5 spin-polarized fermions with linear forces in 2D

In the 2D continuum (ħ = 1), 5 spin-polarized fermions have H = Σ pᵢ²/2 + Σ rᵢⱼ, with 10 pairs. Bound the lowest energy E at zero total momentum.

Final and intermediate bounds are rounded outwards (lower ones down, upper ones up), with their coefficients rounded in the safe direction. Gaps come from the printed numbers.

1. Hall and Post's identity. At zero total momentum Σ pᵢ² = Σ (pᵢ − pⱼ)²/5, so H is 2/5 of a sum over pairs of h = −∇² + 5r/2. All 10 pairs are odd in r.

2. A Coulomb envelope. Positive powers of r are convex in 1/r, so they lie above their tangents, and −∇² − g/r ≥ −g²/(2ℓ + 1)² at angular momentum ℓ.
Touching at r = 1.2, h ≥ −∇² + 6 − 3.6/r ≥ 6 − 3.6²/9 = 4.56 for odd pairs.
So E ≥ 4·4.56 = 18.24.

3. Local energies. If φu > 0 and Q = r(h − ε)(φu)/φ ≥ 0, then h ≥ ε at that angular momentum, by Barta's inequality. The polynomial u is the series solution of Q = 0, cut off and rounded down.
Odd pairs are lowest at ℓ = 1.
ε = 4.8, φ = r·exp(−1.6r): Q = −ru″ − (3 − 3.2r)u′ + (4.8 − 7.36r + 2.5r²)u.
Then u = 1 + 1.6r gives Q ≥ 5.44r − 9.28r² + 4r³ ≥ 0, as 9.28² ≤ 4·5.44·4.
ε = 5.15, φ = r·exp(−2.6r): Q = −ru″ − (3 − 5.2r)u′ + (7.8 − 11.91r + 2.5r²)u.
Then u = 1 + 2.6r + 2.736r² + 1.421r³ gives Q ≥ 0.002r + 0.0142r² + 7.1656r³ − 10.085r⁴ + 3.5525r⁵ ≥ 0, as 10.085² ≤ 4·7.1656·3.5525.
ε = 5.21, φ = r·exp(−3r): Q = −ru″ − (3 − 6r)u′ + (9 − 14.21r + 2.5r²)u.
Then u = 1 + 3r + 3.848r² + 2.711r³ + 1.084r⁴ gives Q ≥ 0.006r + 0.013r² + 0.00092r³ + 6.8686r⁴ − 8.6262r⁵ + 2.71r⁶ ≥ 0, as 8.6262² ≤ 4·6.8686·2.71.
ε = 5.25, φ = r·exp(−3.5r): Q = −ru″ − (3 − 7r)u′ + (10.5 − 17.5r + 2.5r²)u.
Then u = 1 + 3.5r + 5.468r² + 5.014r³ + 2.958r⁴ + 1.137r⁵ + 0.2604r⁶ gives Q ≥ 0.006r + 0.006r² + 0.009r³ + 0.013r⁴ + 0.0043r⁵ + 1.1685r⁶ − 1.7145r⁷ + 0.651r⁸ ≥ 0, as 1.7145² ≤ 4·1.1685·0.651.
The first polynomial gives E ≥ 4·4.8 = 19.2, and the last E ≥ 4·5.25 = 21.

4. A trial state. Fill the unit oscillator's orbitals, labelled by right and left circular quanta: (0,0) (1,0) (0,1) (2,0) (1,1) for all spins parallel. The pair distribution follows from the form factors ⟨a|e^(ik·r)|b⟩, quoted without e^(−x/2), where x = k²/2. Each mode contributes the Laguerre polynomial Lₙ(y) on the diagonal, and the squared modulus (m!/n!)y^(n−m)[Lₘ^(n−m)(y)]² between m < n quanta, with y = x/2. The squared form factors between different orbitals are x/2 for (0,0)(1,0), (0,0)(0,1); x²/8 for (0,0)(2,0); x²/4 for (0,0)(1,1), (1,0)(0,1); x − x²/2 + x³/16 for (1,0)(2,0); x/2 − x²/2 + x³/8 for (1,0)(1,1), (0,1)(1,1); x³/16 for (0,1)(2,0); x²/2 − x³/4 + x⁴/32 for (2,0)(1,1).
The diagonal form factors sum to 5 − 3x + 3x²/8, whose square is 25 − 30x + 51x²/4 − 9x³/4 + 9x⁴/64.
Exchange removes the sum of all squared moduli, 5 + 5x²/2 − x³/2 + 9x⁴/64.
Halving the rest, Σ⟨e^(ik·rᵢⱼ)⟩ = (10 − 15x + 41x²/8 − 7x³/8)e^(−x). By Fourier transformation, xʲe^(−x) adds to ⟨rˢ⟩ the Gaussian's value times (−s/2)(1 − s/2)…(j − 1 − s/2).
In Σ⟨rᵢⱼ⟩ the powers of x count as 1, −1/2, −1/4, −3/8 times √(π/2), which gives (10 + 15/2 − 41/32 + 21/64)·√(π/2) ≤ 20.739.
No particle can lose a quantum, so the centre of mass is in its ground state, and the relative motion has the oscillator energy 6 + 4 = 10, half of it kinetic.

5. The upper bound. Stretching that state by t gives ⟨H⟩ ≤ 5/t² + 20.739t. At t = 0.78, E ≤ 24.395.

Result: 21 ≤ E ≤ 24.395. Relative to the trial state's kinetic energy, 5/0.78² ≈ 8.22, the gaps are 74.9% (Coulomb envelope), 63.2% (first polynomial) and 41.3% (last polynomial). The pair's numerical solution, which guided each ε, would give 21.162 (uncertified).

Second case. 5 fermions (4 up, 1 down) have H = Σ pᵢ²/2 + Σ rᵢⱼ, with 10 pairs.

1. Hall and Post's identity. At zero total momentum Σ pᵢ² = Σ (pᵢ − pⱼ)²/5, so H is 2/5 of a sum over pairs of h = −∇² + 5r/2. Total spin at least 3/2 makes at least 3·5·3/8 + 15/8 = 15/2 of the 10 pairs triplets on average, and those are odd in r. Odd levels lie higher, so that least number is the worst case.

2. A Coulomb envelope.
Touching at r = 0.6, h ≥ −∇² + 3 − 0.9/r ≥ 3 − 0.9²/1 = 2.19 for even pairs.
Touching at r = 1.2, h ≥ −∇² + 6 − 3.6/r ≥ 6 − 3.6²/9 = 4.56 for odd pairs.
So E ≥ 2.19 + 3·4.56 = 15.87.

3. Local energies.
Even pairs are lowest at ℓ = 0.
ε = 2.8, φ = exp(−1.6r): Q = −ru″ − (1 − 3.2r)u′ + (1.6 − 5.36r + 2.5r²)u.
Then u = 1 + 1.6r gives Q ≥ 2.32r − 6.08r² + 4r³ ≥ 0, as 6.08² ≤ 4·2.32·4.
ε = 3.02, φ = exp(−2.1r): Q = −ru″ − (1 − 4.2r)u′ + (2.1 − 7.43r + 2.5r²)u.
Then u = 1 + 2.1r + 1.45r² gives Q ≥ 2.122r² − 5.524r³ + 3.625r⁴ ≥ 0, as 5.524² ≤ 4·2.122·3.625.
ε = 3.12, φ = exp(−2.6r): Q = −ru″ − (1 − 5.2r)u′ + (2.6 − 9.88r + 2.5r²)u.
Then u = 1 + 2.6r + 2.6r² + 1.179r³ gives Q ≥ 0.001r² + 2.2698r³ − 5.1486r⁴ + 2.9475r⁵ ≥ 0, as 5.1486² ≤ 4·2.2698·2.9475.
Odd pairs are lowest at ℓ = 1.
ε = 4.8, φ = r·exp(−1.6r): Q = −ru″ − (3 − 3.2r)u′ + (4.8 − 7.36r + 2.5r²)u.
Then u = 1 + 1.6r gives Q ≥ 5.44r − 9.28r² + 4r³ ≥ 0, as 9.28² ≤ 4·5.44·4.
ε = 5.15, φ = r·exp(−2.6r): Q = −ru″ − (3 − 5.2r)u′ + (7.8 − 11.91r + 2.5r²)u.
Then u = 1 + 2.6r + 2.736r² + 1.421r³ gives Q ≥ 0.002r + 0.0142r² + 7.1656r³ − 10.085r⁴ + 3.5525r⁵ ≥ 0, as 10.085² ≤ 4·7.1656·3.5525.
ε = 5.21, φ = r·exp(−3r): Q = −ru″ − (3 − 6r)u′ + (9 − 14.21r + 2.5r²)u.
Then u = 1 + 3r + 3.848r² + 2.711r³ + 1.084r⁴ gives Q ≥ 0.006r + 0.013r² + 0.00092r³ + 6.8686r⁴ − 8.6262r⁵ + 2.71r⁶ ≥ 0, as 8.6262² ≤ 4·6.8686·2.71.
The first polynomials give E ≥ 2.8 + 3·4.8 = 17.2, and the last E ≥ 3.12 + 3·5.21 = 18.75.

4. A trial state. Fill the unit oscillator's orbitals, labelled by right and left circular quanta: (0,0) (1,0) (0,1) (1,1) for spin up; (0,0) for spin down. The squared form factors between different orbitals are x/2 for (0,0)(1,0), (0,0)(0,1); x²/4 for (0,0)(1,1), (1,0)(0,1); x/2 − x²/2 + x³/8 for (1,0)(1,1), (0,1)(1,1).
The diagonal form factors sum to 5 − 2x + x²/4, whose square is 25 − 20x + 13x²/2 − x³ + x⁴/16.
Exchange removes the sum of all squared moduli, 4 + x² + x⁴/16 (spin up) and 1 (spin down).
Halving the rest, Σ⟨e^(ik·rᵢⱼ)⟩ = (10 − 10x + 11x²/4 − x³/2)e^(−x).
In Σ⟨rᵢⱼ⟩ the powers of x count as 1, −1/2, −1/4, −3/8 times √(π/2), which gives (10 + 5 − 11/16 + 3/16)·√(π/2) ≤ 18.174.
No particle can lose a quantum, so the centre of mass is in its ground state, and the relative motion has the oscillator energy 4 + 4 = 8, half of it kinetic.

5. The upper bound. Stretching that state by t gives ⟨H⟩ ≤ 4/t² + 18.174t. At t = 0.76, E ≤ 20.738.

Result: 18.75 ≤ E ≤ 20.738. Relative to the trial state's kinetic energy, 4/0.76² ≈ 6.93, the gaps are 70.2% (Coulomb envelope), 51.1% (first polynomial) and 28.7% (last polynomial). The pair's numerical solution would give 19.071 (uncertified).